# Finding the square that refutes an approximate density matrix: one C–N π bond and two lone pairs of formaldoxime

Formaldoxime (CH₃NO, SMILES C=NO). Bond lengths in Å: C–N 1.26. We keep 6 electrons in 4 localized RHF/6-31G* orbitals, and freeze the other 18. Filled in the mean field: 1 = sp(N), 2 = p(O), 3 = π(C–N). Empty: 4 = π*(C–N).

H = Σ h_pq E_pq + ½ Σ (pq|rs) (E_pq E_rs − δ_qr E_ps), where E_pq = a†_p↑ a_q↑ + a†_p↓ a_q↓. It is defined by these rounded integrals, in millihartree, with h_pq = h_qp and (pq|rs) = (qp|rs) = (rs|pq). Any others are zero.
h11 = −2928, h22 = −2497, h33 = −2478, h44 = −2135, h23 = −144, h24 = −2, h34 = 456
(11|11) = 776, (11|22) = 319, (11|33) = 481, (11|44) = 488, (22|22) = 755, (22|33) = 290, (22|44) = 301, (33|33) = 513, (33|44) = 508, (44|44) = 531
(12|12) = 1, (13|13) = 37, (14|14) = 46, (23|23) = 6, (24|24) = 22, (34|34) = 153
(11|23) = 22, (11|24) = −23, (11|34) = −168, (22|23) = 10, (22|24) = 84, (22|34) = −58, (33|23) = 4, (33|24) = −33, (33|34) = −44, (44|23) = 1, (44|24) = −34, (44|34) = −28
(12|13) = 4, (12|14) = −5, (13|14) = −39, (23|34) = −24, (24|34) = −7

Proved bounds are rounded outwards. Means, estimates and other approximate numbers below are rounded one at a time, so a list of them can miss its exact total in the last digit, and one that shows as zero may just be small.

Several common approximations to the lowest energy E of 6 electrons aren't the energy of any state, so they can fall below E. When one does, its one- and two-electron density matrices must give a negative mean to some operator that is really nonnegative. The aim is to find a simple one, a square |A|² = A†A, since the same squares are what a rigorous lower bound would need.

## A trial state

H is small enough to diagonalize numerically, so we use the ground state and its energy to choose a short trial state, allowing up to six configurations and 20 determinants in all. For an upper bound, mix these configurations, where |2↑↓2⟩ means a†_1↑ a†_1↓ a†_2↑ a†_3↓ a†_4↑ a†_4↓ acting on the vacuum, and so on:
φ1 = |2220⟩
φ2 = |2202⟩
φ3 = |2↑↓2⟩ − |2↓↑2⟩
φ4 = |0222⟩
The determinant |2220⟩ has the energy −2·2928 − 2·2497 − 2·2478 + 776 + 755 + 513 + 4·319 + 4·481 + 4·290 − 2·1 − 2·37 − 2·6 = −9490. By the Slater–Condon rules, the lower triangle of ⟨φi|H + 9490|φj⟩ is
φ1: 0
φ2: 153, 726
φ3: 14, −170, 1714
φ4: 46, 37, −8, 1103
Take ψ = 100 φ1 − 21 φ2 − 3 φ3 − 3 φ4. Then ⟨ψ|H + 9490|ψ⟩ = −349983 and ⟨ψ|ψ⟩ = 10468, so E ≤ −9490 − 349983/10468 ≤ −9523.4.

## Three approximations

For each excited configuration φk, let v be its matrix element with φ1, d its diagonal element in the matrix above, and s = ⟨φk|φk⟩. Second-order (Epstein–Nesbet) perturbation theory gives it the amplitude −v/d and lowers the energy by v²/d. Treating the excitations as independent solves each 2 × 2 problem with φ1 exactly, which lowers the energy by √((d/2s)² + v²/s) − d/2s. The coupled electron pair approximation CEPA(0) keeps the couplings between the excitations, and solves Σ_l K_kl t_l = −v_k, with K the excited configurations' block of the matrix above. Each excitation then lowers the energy by −v t. We confine all three methods to these configurations, which we picked from the single and double excitations of φ1 in the ground state.

| configuration | v | d | s | second order | independent | CEPA(0) t | −v t |
| --- | --- | --- | --- | --- | --- | --- | --- |
| φ2 | 153 | 726 | 1 | 32.24 | 30.93 | −0.21594 | 33.04 |
| φ3 | 14 | 1714 | 2 | 0.11 | 0.11 | −0.030 | 0.42 |
| φ4 | 46 | 1103 | 1 | 1.92 | 1.92 | −0.0347 | 1.60 |

The energies are about −9524.3 from second-order perturbation theory, −9523.0 from independent excitations and −9525.1 from CEPA(0). Diagonalizing gives E ≈ −9524.0 (computed, not proved), so two of them are too low. Consider CEPA(0).

## Its density matrices

The linear equations make ⟨u|H − E₁|u⟩ stationary, for u = φ1 + Σ t φ and E₁ the energy of φ1, and its value is then Σ v t. So the method's energy is Σ w ⟨u|H|u⟩ for these unnormalized vectors u and weights w, with the amplitudes rounded:
u1 = φ1 − 0.216 φ2 − 0.03 φ3 − 0.035 φ4, with w = 1
u2 = φ1, with w = −0.049681
The last weight makes Σ w ⟨u|u⟩ = 1. With these rounded amplitudes, taking the means of all one- and two-electron operators by the same rule gives the energy −9525.1 and the occupations (1.998, 1.998, 1.905, 0.099), after rounding. Only φ1 has a negative weight. So a square can be negative only if it is smaller on u1 than on φ1, for their lengths.

## The search

Let P_pp = a_p↓ a_p↑ and P_pq = a_q↓ a_p↑ + a_p↓ a_q↑ remove singlet pairs, let R_pq = (√2 a_q↑ a_p↑, a_q↓ a_p↑ + a_q↑ a_p↓, √2 a_q↓ a_p↓) remove a triplet pair, and let S_pq = ½ a_p† σ a_q, with σ the Pauli matrices. Write P12 for P_pq with p = 1 and q = 2, and so on, and sum a vector's square over its components. Squares of the P and R make up the D condition, those of their adjoints the Q condition, and those of the E and S the G condition. In each of the six types P, R, P†, R†, E and S, start from an operator A that annihilates φ1, and an operator B that takes φ1, or another configuration, to the same place as A takes an excited configuration. The mean of |A + cB|² is least at c = −⟨A†B⟩/⟨B†B⟩, where it is ⟨A†A⟩ − ⟨A†B⟩²/⟨B†B⟩. To find such pairs, compute these means for every A that annihilates φ1 and every B of its type that doesn't, apart from the E_pp and S_pp.

Of the 14 pairs with |⟨A†B⟩| > 0.02 and ⟨B†B⟩ > 0.1, the table has the eight with the largest ⟨A†B⟩²/⟨B†B⟩, taking at most two of each type.

| A | B | ⟨A†A⟩ | ⟨A†B⟩ | ⟨B†B⟩ | least mean |
| --- | --- | --- | --- | --- | --- |
| P44 | P23 | 0.0497 | 0.0600 | 1.9067 | 0.0478 |
| P44 | P33 | 0.04968 | −0.21600 | 0.95154 | 0.0006 |
| P23† | P44† | 0.0036 | 0.0600 | 0.9503 | −0.0002 |
| P33† | P44† | 0.0467 | −0.2160 | 0.9503 | −0.0024 |
| E14 | E41 | 0.0025 | −0.0700 | 1.9006 | −0.0001 |
| E34 | E43 | 0.0951 | −0.4320 | 1.9006 | −0.0031 |
| S14 | S41 | 0.0018 | 0.0525 | 1.4255 | −0.0001 |
| S34 | S43 | 0.0713 | 0.3240 | 1.4255 | −0.0023 |

An operator can take part in several excitations, and then it needs a partner for each. So in each type, take up to ten operators from the leading pairs, and try every set of two to four of them that has an A and a B and is connected by means above 0.02 in size. The best set is the one whose matrix of means ⟨X†Y⟩ has the lowest eigenvalue, after a penalty for each extra operator. Of the 28 sets tried, here is the best in each type, unless it has only two operators, with the lower triangle of its matrix of means.

For removing a singlet pair:
P44: 0.0497
P11: −0.0350, 0.9988
P33: −0.2160, 0.0076, 0.9515
P23: 0.0600, −0.0021, 0.0000, 1.9067
Before rounding, its lowest eigenvalue is about −0.0022.

For moving an electron:
E34: 0.0951
E42: 0.0600, 1.9006
E43: −0.4320, 0.0000, 1.9006
Before rounding, its lowest eigenvalue is about −0.0047.

For moving an electron with a spin matrix:
S34: 0.0713
S42: −0.0450, 1.4255
S43: 0.3240, 0.0000, 1.4255
Before rounding, its lowest eigenvalue is about −0.0035.

## A negative square

Among the best sets of each type, the most negative eigenvalue is about −0.0047, and comes from moving an electron. Rounding its eigenvector gives the square
|E34 − 0.03 E42 + 0.23 E43|²
Its matrix elements ⟨u|·|u⟩ in u1 and u2 are about 0.000392 and 0.107600. With their weights these add up to about −0.00495, and exact arithmetic confirms that the sum is negative. In ψ, which is a real state, the same square has the mean 0.00076.

## Result

So it is proved that no state, pure or mixed, has these density matrices: they break the G condition. The lowest eigenvalues of the whole D, Q and G matrices, in these operators, are about −0.0022, −0.0025 and −0.0048. Imposing all three conditions and minimizing gives a lower bound of about −9524.0 (computed, not proved), which rules out the approximate energy too, by 1.1.

# The same method for 6 electrons in 5 orbitals of ozone

Ozone (O₃, SMILES O=[O+][O-], with its heavy atoms numbered from the left). It lies in the xy plane. Bond lengths in Å: O1–O2, O2–O3 1.24. We keep 6 electrons in 5 localized RHF/cc-pVDZ orbitals, and freeze the other 18. Filled in the mean field: 1 = σ(O1–O2), 2 = πz(O1–O2), 3 = p(O1). Empty: 4 = πz*(O1–O2–O3), 5 = σ*(O1–O2).

H = Σ h_pq E_pq + ½ Σ (pq|rs) (E_pq E_rs − δ_qr E_ps), where E_pq = a†_p↑ a_q↑ + a†_p↓ a_q↓. It is defined by these rounded integrals, in units of 10 millihartree, with h_pq = h_qp and (pq|rs) = (qp|rs) = (rs|pq). Any others are zero.
h11 = −466, h22 = −361, h33 = −374, h44 = −284, h55 = −336, h13 = 1, h15 = −31, h24 = −40, h35 = 1
(11|11) = 93, (11|22) = 63, (11|33) = 61, (11|44) = 56, (11|55) = 80, (22|22) = 60, (22|33) = 60, (22|44) = 50, (22|55) = 62, (33|33) = 80, (33|44) = 45, (33|55) = 65, (44|44) = 54, (44|55) = 54, (55|55) = 77
(12|12) = 6, (13|13) = 3, (14|14) = 2, (15|15) = 21, (23|23) = 3, (24|24) = 16, (25|25) = 3, (34|34) = 1, (35|35) = 4, (45|45) = 3
(11|15) = −5, (22|15) = 4, (22|24) = 8, (33|15) = 15, (33|24) = 17, (33|35) = −1, (44|15) = −4, (44|24) = −4, (55|15) = 2, (55|24) = 5
(12|14) = −1, (12|25) = 1, (12|45) = 3, (13|35) = 3, (14|25) = 2, (14|45) = −1, (15|24) = 14, (23|34) = 2

Several common approximations to the lowest energy E of 6 electrons aren't the energy of any state, so they can fall below E.

## A trial state

H is small enough to diagonalize numerically, so we use the ground state and its energy to choose a short trial state, allowing up to six configurations and 20 determinants in all. For an upper bound, mix these configurations, where |2↑2↓0⟩ means a†_1↑ a†_1↓ a†_2↑ a†_3↑ a†_3↓ a†_4↓ acting on the vacuum, and so on:
φ1 = |22200⟩
φ2 = |20220⟩
φ3 = |↑↑2↓↓⟩ − 2|↑↓2↑↓⟩ + |↑↓2↓↑⟩ + |↓↑2↑↓⟩ − 2|↓↑2↓↑⟩ + |↓↓2↑↑⟩
φ4 = |02202⟩
φ5 = |2↑2↓0⟩ − |2↓2↑0⟩
φ6 = |↑220↓⟩ − |↓220↑⟩
The determinant |22200⟩ has the energy −2·466 − 2·361 − 2·374 + 93 + 60 + 80 + 4·63 + 4·61 + 4·60 − 2·6 − 2·3 − 2·3 = −1457. By the Slater–Condon rules, the lower triangle of ⟨φi|H + 1457|φj⟩ is
φ1: 0
φ2: 16, 72
φ3: 84, 66, 2112
φ4: 21, 0, 66, 260
φ5: 2, −22, −60, 0, 90
φ6: −4, 0, 36, 10, 50, 292
Take ψ = 200 φ1 − 40 φ2 − 7 φ3 − 14 φ4 − 19 φ5 + 7 φ6. Then ⟨ψ|H + 1457|ψ⟩ = −337046 and ⟨ψ|ψ⟩ = 43204, so E ≤ −1457 − 337046/43204 ≤ −1464.80.

## Three approximations

| configuration | v | d | s | second order | independent | CEPA(0) t | −v t |
| --- | --- | --- | --- | --- | --- | --- | --- |
| φ2 | 16 | 72 | 1 | 3.556 | 3.395 | −0.2285 | 3.656 |
| φ3 | 84 | 2112 | 12 | 3.341 | 3.280 | −0.034576 | 2.904 |
| φ4 | 21 | 260 | 1 | 1.696 | 1.685 | −0.0736 | 1.546 |
| φ5 | 2 | 90 | 2 | 0.044 | 0.044 | −0.1243 | 0.249 |
| φ6 | −4 | 292 | 2 | 0.055 | 0.055 | 0.0418 | 0.167 |

The energies are about −1465.69 from second-order perturbation theory, −1465.46 from independent excitations and −1465.52 from CEPA(0). Diagonalizing gives E ≈ −1465.28 (computed, not proved), so all three are too low. Consider CEPA(0).

## Its density matrices

The linear equations make ⟨u|H − E₁|u⟩ stationary, for u = φ1 + Σ t φ and E₁ the energy of φ1, and its value is then Σ v t. So the method's energy is Σ w ⟨u|H|u⟩ for these unnormalized vectors u and weights w, with the amplitudes rounded:
u1 = φ1 − 0.229 φ2 − 0.035 φ3 − 0.074 φ4 − 0.124 φ5 + 0.042 φ6, with w = 1
u2 = φ1, with w = −0.106897
With these rounded amplitudes, taking the means of all one- and two-electron operators by the same rule gives the energy −1465.52 and the occupations (1.971, 1.850, 2.000, 0.150, 0.029), after rounding. Only φ1 has a negative weight. So a square can be negative only if it is smaller on u1 than on φ1, for their lengths.

## The search

Of the 46 pairs with |⟨A†B⟩| > 0.02 and ⟨B†B⟩ > 0.1, the table has the eight with the largest ⟨A†B⟩²/⟨B†B⟩, taking at most two of each type.

| A | B | ⟨A†A⟩ | ⟨A†B⟩ | ⟨B†B⟩ | least mean |
| --- | --- | --- | --- | --- | --- |
| P24 | P22 | 0.08355 | −0.25682 | 0.90211 | 0.0104 |
| P44 | P22 | 0.0524 | −0.2290 | 0.9021 | −0.0057 |
| R14 | R12 | 0.4363 | −0.5913 | 5.4688 | 0.3724 |
| R34 | R23 | 0.4510 | 0.6001 | 5.5490 | 0.3861 |
| P24† | P44† | 0.08355 | 0.25682 | 0.90211 | 0.0104 |
| R25† | R45† | 0.4363 | 0.5913 | 5.4688 | 0.3724 |
| E24 | E42 | 0.1884 | −0.4580 | 1.8878 | 0.0773 |
| S24 | S42 | 0.0805 | 0.3435 | 1.3550 | −0.0066 |

Of the 61 sets tried, here is the best in each type, unless it has only two operators, with the lower triangle of its matrix of means.

For removing a singlet pair:
P44: 0.0524
P24: 0.0568, 0.0836
P22: −0.2290, −0.2568, 0.9021
Before rounding, its lowest eigenvalue is about −0.0083.

For adding a singlet pair:
P22†: 0.0524
P24†: −0.0568, 0.0836
P44†: −0.2290, 0.2568, 0.9021
Before rounding, its lowest eigenvalue is about −0.0083.

For moving an electron:
E15: 0.0401
E24: 0.0428, 0.1884
E42: −0.2100, −0.4580, 1.8878
E51: −0.1480, −0.2100, 0.0428, 1.9817
Before rounding, its lowest eigenvalue is about −0.0021.

## A negative square

Among the best sets of each type, the most negative eigenvalue is about −0.0083, and comes from removing a singlet pair. Rounding its eigenvector gives the square
|P44 + 0.4 P24 + 0.37 P22|²
Its matrix elements ⟨u|·|u⟩ in u1 and u2 are about 0.003897 and 0.136900. With their weights these add up to about −0.01074, and exact arithmetic confirms that the sum is negative. In ψ, which is a real state, the same square has the mean 0.01036.

## Result

So it is proved that no state, pure or mixed, has these density matrices: they break the D condition. The lowest eigenvalues of the whole D, Q and G matrices, in these operators, are about −0.0083, −0.0083 and −0.0142. Imposing all three conditions and minimizing gives a lower bound of about −1465.64 (computed, not proved), which is 0.12 below the approximate energy. So these squares rule out the method's density matrices, but this bound doesn't rule out its energy.

# The same method for one O=O bond and one lone pair of ozone with its O2–O3 bond stretched to 1.65 Å

Ozone (O₃, SMILES O=[O+][O-], with its heavy atoms numbered from the left), with its O2–O3 bond stretched from 1.24 to 1.65 Å. It lies in the xy plane. Bond lengths in Å: O1–O2 1.24. We keep 6 electrons in 5 localized RHF/cc-pVDZ orbitals, and freeze the other 18. Filled in the mean field: 1 = σ(O1–O2), 2 = πz(O1–O2), 3 = p(O1). Empty: 4 = πz*(O1–O2), 5 = σ*(O1–O2).

H = Σ h_pq E_pq + ½ Σ (pq|rs) (E_pq E_rs − δ_qr E_ps), where E_pq = a†_p↑ a_q↑ + a†_p↓ a_q↓. It is defined by these rounded integrals, in units of 10 millihartree, with h_pq = h_qp and (pq|rs) = (qp|rs) = (rs|pq). Any others are zero.
h11 = −470, h22 = −358, h33 = −378, h44 = −335, h55 = −336, h13 = 2, h15 = −28, h24 = −30, h35 = 1
(11|11) = 91, (11|22) = 65, (11|33) = 63, (11|44) = 63, (11|55) = 80, (22|22) = 59, (22|33) = 54, (22|44) = 59, (22|55) = 62, (33|33) = 83, (33|44) = 57, (33|55) = 63, (44|44) = 61, (44|55) = 63, (55|55) = 77
(12|12) = 6, (13|13) = 4, (14|14) = 2, (15|15) = 22, (23|23) = 2, (24|24) = 21, (25|25) = 3, (34|34) = 2, (35|35) = 3, (45|45) = 4
(11|15) = −1, (11|24) = −1, (22|15) = −1, (22|24) = −2, (33|15) = 17, (33|24) = 18, (44|15) = 1, (44|24) = 1
(12|45) = 4, (13|35) = 3, (14|25) = 3, (15|24) = 17, (23|34) = 2

Several common approximations to the lowest energy E of 6 electrons aren't the energy of any state, so they can fall below E.

## A trial state

H is small enough to diagonalize numerically, so we use the ground state and its energy to choose a short trial state, allowing up to six configurations and 20 determinants in all. For an upper bound, mix these configurations, where |↑↓2↑↓⟩ means a†_1↑ a†_2↓ a†_3↑ a†_3↓ a†_4↑ a†_5↓ acting on the vacuum, and so on:
φ1 = |22200⟩
φ2 = |20220⟩
φ3 = |↑↑2↓↓⟩ − 2|↑↓2↑↓⟩ + |↑↓2↓↑⟩ + |↓↑2↑↓⟩ − 2|↓↑2↓↑⟩ + |↓↓2↑↑⟩
φ4 = |02202⟩
φ5 = |22002⟩
φ6 = |20202⟩
The determinant |22200⟩ has the energy −2·470 − 2·358 − 2·378 + 91 + 59 + 83 + 4·65 + 4·63 + 4·54 − 2·6 − 2·4 − 2·2 = −1475. By the Slater–Condon rules, the lower triangle of ⟨φi|H + 1475|φj⟩ is
φ1: 0
φ2: 21, 60
φ3: 102, 78, 2154
φ4: 22, 0, 78, 250
φ5: 3, 0, 0, 4, 140
φ6: 3, 4, −24, 6, 2, 124
Take ψ = 200 φ1 − 52 φ2 − 7 φ3 − 15 φ4 − 4 φ5 − 3 φ6. Then ⟨ψ|H + 1475|ψ⟩ = −460936 and ⟨ψ|ψ⟩ = 43542, so E ≤ −1475 − 460936/43542 ≤ −1485.58.

## Three approximations

| configuration | v | d | s | second order | independent | CEPA(0) t | −v t |
| --- | --- | --- | --- | --- | --- | --- | --- |
| φ2 | 21 | 60 | 1 | 7.3500 | 6.6197 | −0.305046 | 6.4060 |
| φ3 | 102 | 2154 | 12 | 4.8301 | 4.7067 | −0.0337153 | 3.4390 |
| φ4 | 22 | 250 | 1 | 1.9360 | 1.9212 | −0.076772 | 1.6890 |
| φ5 | 3 | 140 | 1 | 0.0643 | 0.0643 | −0.019 | 0.0570 |
| φ6 | 3 | 124 | 1 | 0.0726 | 0.0725 | −0.01686 | 0.0506 |

The energies are about −1489.25 from second-order perturbation theory, −1488.38 from independent excitations and −1486.64 from CEPA(0). Diagonalizing gives E ≈ −1486.06 (computed, not proved), so all three are too low. Consider CEPA(0).

## Its density matrices

The linear equations make ⟨u|H − E₁|u⟩ stationary, for u = φ1 + Σ t φ and E₁ the energy of φ1, and its value is then Σ v t. So the method's energy is Σ w ⟨u|H|u⟩ for these unnormalized vectors u and weights w, with the amplitudes rounded:
u1 = φ1 − 0.305 φ2 − 0.034 φ3 − 0.077 φ4 − 0.019 φ5 − 0.017 φ6, with w = 1
u2 = φ1, with w = −0.113476
With these rounded amplitudes, taking the means of all one- and two-electron operators by the same rule gives the energy −1486.64 and the occupations (1.974, 1.800, 1.999, 0.200, 0.027), after rounding. Only φ1 has a negative weight. So a square can be negative only if it is smaller on u1 than on φ1, for their lengths.

## The search

Of the 22 pairs with |⟨A†B⟩| > 0.02 and ⟨B†B⟩ > 0.1, the table has the eight with the largest ⟨A†B⟩²/⟨B†B⟩, taking at most two of each type.

| A | B | ⟨A†A⟩ | ⟨A†B⟩ | ⟨B†B⟩ | least mean |
| --- | --- | --- | --- | --- | --- |
| P44 | P22 | 0.0930 | −0.3050 | 0.8928 | −0.0112 |
| P45 | P12 | 0.0208 | −0.2040 | 1.7946 | −0.0024 |
| P12† | P45† | 0.0208 | −0.2040 | 1.7939 | −0.0024 |
| P22† | P44† | 0.09331 | −0.30500 | 0.89310 | −0.0108 |
| E15 | E42 | 0.03267 | −0.20400 | 1.80644 | 0.0096 |
| E24 | E42 | 0.2069 | −0.6100 | 1.8064 | 0.0009 |
| S15 | S51 | 0.01063 | 0.11550 | 1.47106 | 0.0016 |
| S24 | S42 | 0.1413 | 0.4575 | 1.3410 | −0.0148 |

Of the 35 sets tried, here is the best in each type, unless it has only two operators, with the lower triangle of its matrix of means.

For moving an electron:
E24: 0.2069
E42: −0.6100, 1.8064
E51: −0.2040, 0.0779, 1.9799
Before rounding, its lowest eigenvalue is about −0.0135.

## A negative square

Among the best sets of each type, the most negative eigenvalue is about −0.0135, and comes from moving an electron. Rounding its eigenvector gives the square
|E24 + 0.33 E42 + 0.09 E51|²
Its matrix elements ⟨u|·|u⟩ in u1 and u2 are about 0.01148 and 0.23400. With their weights these add up to about −0.01507, and exact arithmetic confirms that the sum is negative. In ψ, which is a real state, the same square has the mean 0.01784.

## Result

So it is proved that no state, pure or mixed, has these density matrices: they break the G condition. The lowest eigenvalues of the whole D, Q and G matrices, in these operators, are about −0.0100, −0.0099 and −0.0146. Imposing all three conditions and minimizing gives a lower bound of about −1486.55 (computed, not proved), which rules out the approximate energy too, by 0.09.

# The same method for 6 electrons in 5 orbitals of the cyanomethyl anion

The cyanomethyl anion (C₂H₂N⁻, SMILES N#C[CH2-], with its heavy atoms numbered from the left). Its heavy atoms lie in the xy plane. Bond lengths in Å: N–C2 1.18; C2–C3 1.35. We keep 6 electrons in 5 localized RHF/cc-pVDZ orbitals, and freeze the other 16. Filled in the mean field: 1 = sp(N), 2 = πz(N–C2), 3 = π(N–C2). Empty: 4 = πz*(N–C2), 5 = π*(N–C2–C3).

H = Σ h_pq E_pq + ½ Σ (pq|rs) (E_pq E_rs − δ_qr E_ps), where E_pq = a†_p↑ a_q↑ + a†_p↓ a_q↓. It is defined by these rounded integrals, in units of 5 millihartree, with h_pq = h_qp and (pq|rs) = (qp|rs) = (rs|pq). Any others are zero.
h11 = −598, h22 = −513, h33 = −537, h44 = −437, h55 = −371, h24 = −86, h35 = −77
(11|11) = 149, (11|22) = 93, (11|33) = 104, (11|44) = 98, (11|55) = 82, (22|22) = 103, (22|33) = 97, (22|44) = 104, (22|55) = 89, (33|33) = 110, (33|44) = 98, (33|55) = 94, (44|44) = 112, (44|55) = 96, (55|55) = 101
(12|12) = 8, (13|13) = 11, (14|14) = 11, (15|15) = 8, (23|23) = 4, (24|24) = 30, (25|25) = 2, (34|34) = 3, (35|35) = 23, (45|45) = 4
(11|15) = −1, (11|24) = 32, (11|35) = 30, (22|24) = 6, (22|35) = 6, (33|24) = 13, (33|35) = 14, (44|24) = 3, (44|35) = 4, (55|15) = 1, (55|24) = −4, (55|35) = −4
(12|14) = 9, (13|15) = 8, (23|34) = 1, (23|45) = 3, (24|35) = 21, (25|34) = 3, (25|45) = −1

Several common approximations to the lowest energy E of 6 electrons aren't the energy of any state, so they can fall below E.

## A trial state

H is small enough to diagonalize numerically, so we use the ground state and its energy to choose a short trial state, allowing up to six configurations and 20 determinants in all. For an upper bound, mix these configurations, where |22↑0↓⟩ means a†_1↑ a†_1↓ a†_2↑ a†_2↓ a†_3↑ a†_5↓ acting on the vacuum, and so on:
φ1 = |22200⟩
φ2 = |2↑↑↓↓⟩ + |2↑↓↑↓⟩ − 2|2↑↓↓↑⟩ − 2|2↓↑↑↓⟩ + |2↓↑↓↑⟩ + |2↓↓↑↑⟩
φ3 = |20220⟩
φ4 = |22002⟩
φ5 = |02220⟩
φ6 = |22↑0↓⟩ − |22↓0↑⟩
The determinant |22200⟩ has the energy −2·598 − 2·513 − 2·537 + 149 + 103 + 110 + 4·93 + 4·104 + 4·97 − 2·8 − 2·11 − 2·4 = −1804. By the Slater–Condon rules, the lower triangle of ⟨φi|H + 1804|φj⟩ is
φ1: 0
φ2: −126, 2622
φ3: 30, −108, 181
φ4: 23, −108, 0, 213
φ5: 11, 0, 8, 0, 277
φ6: 2, 102, 0, −34, 0, 236
Take ψ = 100 φ1 + 4 φ2 − 13 φ3 − 9 φ4 − 3 φ5 − 3 φ6. Then ⟨ψ|H + 1804|ψ⟩ = −118241 and ⟨ψ|ψ⟩ = 10469, so E ≤ −1804 − 118241/10469 ≤ −1815.29.

## Three approximations

| configuration | v | d | s | second order | independent | CEPA(0) t | −v t |
| --- | --- | --- | --- | --- | --- | --- | --- |
| φ2 | −126 | 2622 | 12 | 6.0549 | 5.8958 | 0.03993 | 5.0312 |
| φ3 | 30 | 181 | 1 | 4.9724 | 4.8428 | −0.140344 | 4.2103 |
| φ4 | 23 | 213 | 1 | 2.4836 | 2.4553 | −0.094004 | 2.1621 |
| φ5 | 11 | 277 | 1 | 0.4368 | 0.4361 | −0.035658 | 0.3922 |
| φ6 | 2 | 236 | 2 | 0.0169 | 0.0169 | −0.0393 | 0.0786 |

The energies are about −1817.96 from second-order perturbation theory, −1817.65 from independent excitations and −1815.87 from CEPA(0). Diagonalizing gives E ≈ −1816.05 (computed, not proved), so two of them are too low. Consider second-order perturbation theory.

## Its density matrices

For u = φ1 + t φk, and E₁ the energy of φ1, ⟨u|H − E₁|u⟩ is 2tv + t²d, which is −v²/d at t = −v/d. So the method's energy is Σ w ⟨u|H|u⟩ for these unnormalized vectors u and weights w, with the amplitudes rounded:
u1 = φ1 + 0.048 φ2, with w = 1
u2 = φ1 − 0.166 φ3, with w = 1
u3 = φ1 − 0.108 φ4, with w = 1
u4 = φ1 − 0.04 φ5, with w = 1
u5 = φ1 − 0.008 φ6, with w = 1
u6 = φ1, with w = −4.068596
With these rounded amplitudes, taking the means of all one- and two-electron operators by the same rule gives the energy −1817.96 and the occupations (1.997, 1.917, 1.949, 0.086, 0.051), after rounding. Only φ1 has a negative weight. So a square can be negative only if it is smaller on the other vectors, taken together, than on φ1, for their lengths.

## The search

Of the 25 pairs with |⟨A†B⟩| > 0.02 and ⟨B†B⟩ > 0.1, the table has the eight with the largest ⟨A†B⟩²/⟨B†B⟩, taking at most two of each type.

| A | B | ⟨A†A⟩ | ⟨A†B⟩ | ⟨B†B⟩ | least mean |
| --- | --- | --- | --- | --- | --- |
| P44 | P22 | 0.0292 | −0.1660 | 0.9448 | 0.0000 |
| P45 | P23 | 0.0415 | −0.2880 | 1.9076 | −0.0020 |
| P22† | P44† | 0.02756 | −0.16600 | 0.94320 | −0.0017 |
| P23† | P45† | 0.0415 | −0.2880 | 1.9044 | −0.0021 |
| E24 | E42 | 0.0966 | −0.3320 | 1.9279 | 0.0394 |
| E35 | E42 | 0.06506 | −0.28800 | 1.92786 | 0.0220 |
| S24 | S42 | 0.0448 | 0.2490 | 1.4182 | 0.0011 |
| S35 | S53 | 0.0210 | 0.1620 | 1.4443 | 0.0028 |

Of the 39 sets tried, here is the best in each type, unless it has only two operators, with the lower triangle of its matrix of means.

For adding a singlet pair:
P11†: 0.0016
P22†: 0.0000, 0.0276
P44†: −0.0400, −0.1660, 0.9432
Before rounding, its lowest eigenvalue is about −0.0078.

For moving an electron:
E24: 0.0966
E35: 0.0000, 0.0651
E42: −0.3320, −0.2880, 1.9279
E53: −0.2880, −0.2160, 0.0000, 1.9628
Before rounding, its lowest eigenvalue is about −0.0773.

For moving an electron with a spin matrix:
S24: 0.0448
S35: 0.0000, 0.0210
S42: 0.2490, 0.0720, 1.4182
S53: 0.0720, 0.1620, 0.0000, 1.4443
Before rounding, its lowest eigenvalue is about −0.0216.

## A negative square

Among the best sets of each type, the most negative eigenvalue is about −0.0773, and comes from moving an electron. Rounding its eigenvector gives the square
|E24 + E35 + 0.31 E42 + 0.25 E53|²
Its matrix elements ⟨u|·|u⟩ in u1, u2, u3, u4, u5 and u6 are about 0.08416, 0.16992, 0.23477, 0.31740, 0.31750 and 0.31720. With their weights these add up to about −0.16681, and exact arithmetic confirms that the sum is negative. In ψ, which is a real state, the same square has the mean 0.02971.

## Result

So it is proved that no state, pure or mixed, has these density matrices: they break the G condition. The lowest eigenvalues of the whole D, Q and G matrices, in these operators, are about −0.0022, −0.0078 and −0.0775. Imposing all three conditions and minimizing gives a lower bound of about −1816.39 (computed, not proved), which rules out the approximate energy too, by 1.57.

# The same method for one Al–O π bond and one lone pair of the molecule [O]=[AlH]

The molecule AlHO (SMILES [O]=[AlH]). Bond lengths in Å: O–Al 1.56. We keep 4 electrons in 4 localized RHF/6-31G* orbitals, and freeze the other 18. Filled in the mean field: 1 = sp(O), 2 = π(O–Al). Empty: 3 = π*(O–Al), 4 = outer σ(O–Al). Outer orbitals lie beyond the valence shells.

H = Σ h_pq E_pq + ½ Σ (pq|rs) (E_pq E_rs − δ_qr E_ps), where E_pq = a†_p↑ a_q↑ + a†_p↓ a_q↓. It is defined by these rounded integrals, in units of 10 millihartree, with h_pq = h_qp and (pq|rs) = (qp|rs) = (rs|pq). Any others are zero.
h11 = −268, h22 = −220, h33 = −108, h44 = −95, h14 = −48, h23 = −46
(11|11) = 85, (11|22) = 62, (11|33) = 31, (11|44) = 69, (22|22) = 63, (22|33) = 34, (22|44) = 53, (33|33) = 32, (33|44) = 29, (44|44) = 60
(12|12) = 7, (13|13) = 2, (14|14) = 16, (23|23) = 8, (24|24) = 2, (34|34) = 1
(11|14) = 22, (11|23) = 17, (22|14) = 14, (22|23) = 15, (33|14) = 4, (33|23) = 1, (44|14) = 16, (44|23) = 13
(12|13) = 4, (12|24) = 1, (12|34) = 1, (13|24) = 1, (13|34) = 1, (14|23) = 7, (24|34) = 1

Several common approximations to the lowest energy E of 4 electrons aren't the energy of any state, so they can fall below E.

## A trial state

H is small enough to diagonalize numerically, so we use the ground state and its energy to choose a short trial state, allowing up to six configurations and 20 determinants in all. For an upper bound, mix these configurations, where |2↑↓0⟩ means a†_1↑ a†_1↓ a†_2↑ a†_3↓ acting on the vacuum, and so on:
φ1 = |2200⟩
φ2 = |0202⟩
φ3 = |2020⟩
φ4 = |↑↑↓↓⟩ − |↑↓↑↓⟩ − |↓↑↓↑⟩ + |↓↓↑↑⟩
φ5 = |2↑↓0⟩ − |2↓↑0⟩
φ6 = |0220⟩
The determinant |2200⟩ has the energy −2·268 − 2·220 + 85 + 63 + 4·62 − 2·7 = −594. By the Slater–Condon rules, the lower triangle of ⟨φi|H + 594|φj⟩ is
φ1: 0
φ2: 16, 295
φ3: 8, 0, 79
φ4: 26, 26, 26, 796
φ5: −2, 0, −30, −36, 68
φ6: 2, 1, 7, −4, −8, 153
Take ψ = 100 φ1 − 5 φ2 − 10 φ3 − 3 φ4 − 3 φ5 − φ6. Then ⟨ψ|H + 594|ψ⟩ = −23626 and ⟨ψ|ψ⟩ = 10180, so E ≤ −594 − 23626/10180 ≤ −596.32.

## Three approximations

| configuration | v | d | s | second order | independent | CEPA(0) t | −v t |
| --- | --- | --- | --- | --- | --- | --- | --- |
| φ2 | 16 | 295 | 1 | 0.8678 | 0.8653 | −0.05163 | 0.8261 |
| φ3 | 8 | 79 | 1 | 0.8101 | 0.8020 | −0.10319 | 0.8255 |
| φ4 | 26 | 796 | 4 | 0.8492 | 0.8457 | −0.029141 | 0.7577 |
| φ5 | −2 | 68 | 2 | 0.0588 | 0.0587 | −0.0328 | −0.0656 |
| φ6 | 2 | 153 | 1 | 0.0261 | 0.0261 | −0.0105 | 0.0210 |

The energies are about −596.61 from second-order perturbation theory, −596.60 from independent excitations and −596.36 from CEPA(0). Diagonalizing gives E ≈ −596.43 (computed, not proved), so two of them are too low. Consider independent excitations.

## Its density matrices

For u = φ1 + t φk, and E₁ the energy of φ1, ⟨u|H − E₁|u⟩ is 2tv + t²d. Dividing by ⟨u|u⟩ and minimizing solves the 2 × 2 problem. So the method's energy is Σ w ⟨u|H|u⟩ for these unnormalized vectors u and weights w, with the amplitudes rounded:
u1 = φ1 − 0.054 φ2, with w = 1/1.002916
u2 = φ1 − 0.1 φ3, with w = 1/1.01
u3 = φ1 − 0.033 φ4, with w = 1/1.004356
u4 = φ1 + 0.029 φ5, with w = 1/1.001682
u5 = φ1 − 0.013 φ6, with w = 1/1.000169
u6 = φ1, with w = −4
With these rounded amplitudes, taking the means of all one- and two-electron operators by the same rule gives the energy −596.60 and the occupations (1.990, 1.974, 0.026, 0.010), after rounding. Only φ1 has a negative weight. So a square can be negative only if it is smaller on the other vectors, taken together, than on φ1, for their lengths.

## The search

Of the 29 pairs with |⟨A†B⟩| > 0.02 and ⟨B†B⟩ > 0.1, the table has the eight with the largest ⟨A†B⟩²/⟨B†B⟩, taking at most two of each type.

| A | B | ⟨A†A⟩ | ⟨A†B⟩ | ⟨B†B⟩ | least mean |
| --- | --- | --- | --- | --- | --- |
| P33 | P22 | 0.0101 | −0.0990 | 0.9841 | 0.0001 |
| R13 | R12 | 0.0709 | 0.1737 | 5.8976 | 0.0658 |
| R34 | R12 | 0.0065 | 0.1971 | 5.8976 | −0.0001 |
| P22† | P33† | 0.0099 | −0.0990 | 0.9839 | −0.0001 |
| R12† | R34† | 0.0065 | 0.1971 | 5.8976 | −0.0001 |
| E14 | E32 | 0.0145 | −0.1314 | 1.9799 | 0.0058 |
| E23 | E32 | 0.0318 | −0.1980 | 1.9799 | 0.0120 |
| S23 | S32 | 0.01485 | 0.14851 | 1.47587 | −0.0001 |

Of the 51 sets tried, here is the best in each type, unless it has only two operators, with the lower triangle of its matrix of means.

For removing a singlet pair:
P33: 0.0101
P23: 0.0000, 0.0124
P22: −0.0990, 0.0579, 0.9841
Before rounding, its lowest eigenvalue is about −0.0027.

For removing a triplet pair:
R13: 0.0709
R34: 0.0000, 0.0065
R12: 0.1737, 0.1971, 5.8976
Before rounding, its lowest eigenvalue is about −0.0006.

For adding a singlet pair:
P22†: 0.0099
P23†: 0.0000, 0.0120
P33†: −0.0990, −0.0579, 0.9839
Before rounding, its lowest eigenvalue is about −0.0029.

For adding a triplet pair:
R12†: 0.0065
R24†: 0.0000, 0.0709
R34†: 0.1971, −0.1737, 5.8976
Before rounding, its lowest eigenvalue is about −0.0006.

For moving an electron:
E14: 0.0145
E23: 0.0000, 0.0318
E32: −0.1314, −0.1980, 1.9799
E41: −0.1077, −0.1314, 0.0000, 1.9938
Before rounding, its lowest eigenvalue is about −0.0183.

For moving an electron with a spin matrix:
S21: 0.0177
S24: 0.0000, 0.0016
S31: −0.0434, 0.0493, 1.4744
Before rounding, its lowest eigenvalue is about −0.0001.

## A negative square

Among the best sets of each type, the most negative eigenvalue is about −0.0183, and comes from moving an electron. Rounding its eigenvector gives the square
|E14 + 0.92 E23 + 0.16 E32 + 0.11 E41|²
Its matrix elements ⟨u|·|u⟩ in u1, u2, u3, u4, u5 and u6 are about 0.05762, 0.03369, 0.02286, 0.07837, 0.07540 and 0.07540. With their weights these add up to about −0.03440, and exact arithmetic confirms that the sum is negative. In ψ, which is a real state, the same square has the mean 0.00455.

## Result

So it is proved that no state, pure or mixed, has these density matrices: they break the G condition. The lowest eigenvalues of the whole D, Q and G matrices, in these operators, are about −0.0030, −0.0036 and −0.0210. Imposing all three conditions and minimizing gives a lower bound of about −596.49 (computed, not proved), which rules out the approximate energy too, by 0.11.